The transverse-field Ising model on a polyhedron of 4 triangles and 6 quadrilaterals, at Γ = 1

With Pauli matrices on 10 sites, H = C − Γ Σ Xᵢ and C = Σ J ZᵢZⱼ over 18 bonds:
J = 2 on 4–7, 8–10
J = 1 on 1–2, 1–3, 1–8, 3–4, 4–8, 5–10, 6–9, 8–9
J = −1 on 2–3, 2–10, 4–5, 4–10, 5–6, 6–7, 7–8, 9–10
Bound the lowest energy E₀.

Bounds are rounded outwards (lower ones down, upper ones up), and the values g(b) are rounded down before they are summed. Errors come from the printed bounds.

C is least, −16, in 2 configurations, such as {2,3,5,6,7,8} down, which frustrates 2–10, 4–5. So −16 − 10×1 = −26 ≤ E₀ ≤ −16. Give each site half of its bonds' energy, of size at most ½Σ|J|. Xᵢ anticommutes with that, so E₀ ≥ −6×√(1² + 1.5²) − √(1² + 2²) − 3×√(1² + 3²) ≥ −22.540. That ignores frustration. Sharing out only 0.65C, and bounding the rest by C's minimum, E₀ ≥ −0.35×16 − 6×√(1² + 0.975²) − √(1² + 1.3²) − 3×√(1² + 1.95²) ≥ −22.195.

No off-diagonal element is positive, so E₀ ≥ min Hψ/ψ over configurations, for any ψ > 0 (Barta). Take ψ = r^(C/2) with r = 0.69. If flipping site i raises C by 2bᵢ, then Hψ/ψ = Σ g(bᵢ) with g(b) = −b/2 − 0.69ᵇ, which is at least −3.108 at b = 6, −2.227 at 4, −1.829 at 3, −1.477 at 2, −1.19 at 1, −1 at 0, −0.95 at −1, −1.101 at −2, −1.545 at −3, −2.412 at −4, −6.267 at −6. The worst configuration at each value of C:
C | configurations | down spins of the worst | Hψ/ψ
−16 | 2 | {2,3,5,6,7,8} | g(6) + 3g(4) + 4g(3) + 2g(1) ≥ −19.485
−14 | 6 | {3,5,6,7,8} | 2g(6) + 2g(4) + 2g(3) + 3g(1) + g(−1) ≥ −18.848
−12 | 10 | {3,6,7,8} | 2g(6) + 2g(4) + g(3) + 3g(1) + 2g(−1) ≥ −17.969
−10 | 26 | {2,3,5,7,8} | g(6) + 2g(4) + 2g(3) + g(2) + 2g(1) + g(−1) + g(−3) ≥ −17.572
−8 | 46 | {1,4,9} | g(4) + 4g(3) + 2g(2) + g(1) + g(−1) + g(−4) ≥ −17.049
−6 | 62 | {1,5,6,8} | g(6) + 2g(3) + g(2) + 4g(1) + g(−2) + g(−4) ≥ −16.516
−4 | 108 | {2,3,5,6,7} | 2g(3) + 2g(2) + 4g(1) + g(0) + g(−6) ≥ −18.639
−2 | 156 | {1,2,4,9} | g(4) + g(3) + 2g(2) + 3g(1) + g(−1) + g(−3) + g(−6) ≥ −19.342
0 | 166 | {3,4,6,7,8} | g(4) + g(3) + g(2) + 2g(1) + g(0) + 2g(−1) + g(−3) + g(−6) ≥ −18.625
2 | 154 | {1,3,4,6,7,8} | g(3) + 2g(2) + 2g(1) + g(0) + g(−1) + 2g(−3) + g(−6) ≥ −18.47
4 | 122 | {1,2,4,6,9} | 3g(2) + 2g(1) + g(−1) + 3g(−3) + g(−6) ≥ −18.663
6 | 90 | {2,3,4,7,9} | 5g(1) + g(−1) + g(−2) + 2g(−4) + g(−6) ≥ −19.092
8 | 58 | {1,2,3,4,7,9} | 2g(1) + g(0) + 4g(−1) + 2g(−4) + g(−6) ≥ −18.271
10 | 18 | {1,2,3,4,6,7,9} | g(0) + 5g(−1) + g(−2) + g(−3) + g(−4) + g(−6) ≥ −17.075
So Barta's bound is E₀ ≥ −19.485.

The eigenvector certifies −18.07509 ≤ E₀ ≤ −18.07508. It has mean X ≈ 0.41, and weight ≈ 0.54 on the 2 minima of C. Optimized Barta and Rayleigh bounds, with sizes counted after symmetry, and errors from that upper end relative to the 2.07508 that it gains below −16:
  log ψ ∝ C (1 parameter): −19.464 (67%) and −17.544 (26%)
  a weight per bond (18 parameters, 0.1 s): −18.610 (26%) and −17.887 (9.1%)
  + ZᵢZⱼ at distance 2 (39 parameters, 0.2 s): −18.239 (7.9%) and −18.016 (2.8%)
  + all ZᵢZⱼ (45 parameters, 0.1 s): −18.215 (6.7%) and −18.021 (2.6%)
  + any function of each bᵢ (64 parameters, 0.5 s): −18.118 (2.1%) and −18.0655 (0.46%)
Minimizing ⟨H⟩ subject only to ⟨O†O⟩ ≥ 0 needs no enumeration. It gives −18.529 (22%; 145 moments) with O spanned by 1 and single Paulis, −18.505 (21%; 382 moments) with bond ZZ too and −18.088 (0.62%; 2784 moments, 7 s) with all bond strings.

The two simple lower bounds at other fields, each retuned, with wC shared out among the sites and the rest bounded by C's minimum:
Γ | w | anticommutation ≥ | r | Barta ≥ | E₀ ≤
0.25 | 0.15 | −17.56 | 0.53 | −16.48 | −16.13
3 | 1 | −36.46 | 0.8476 | −34.16 | −32.38
10 | 1 | −102.20 | 0.9502 | −101.24 | −100.62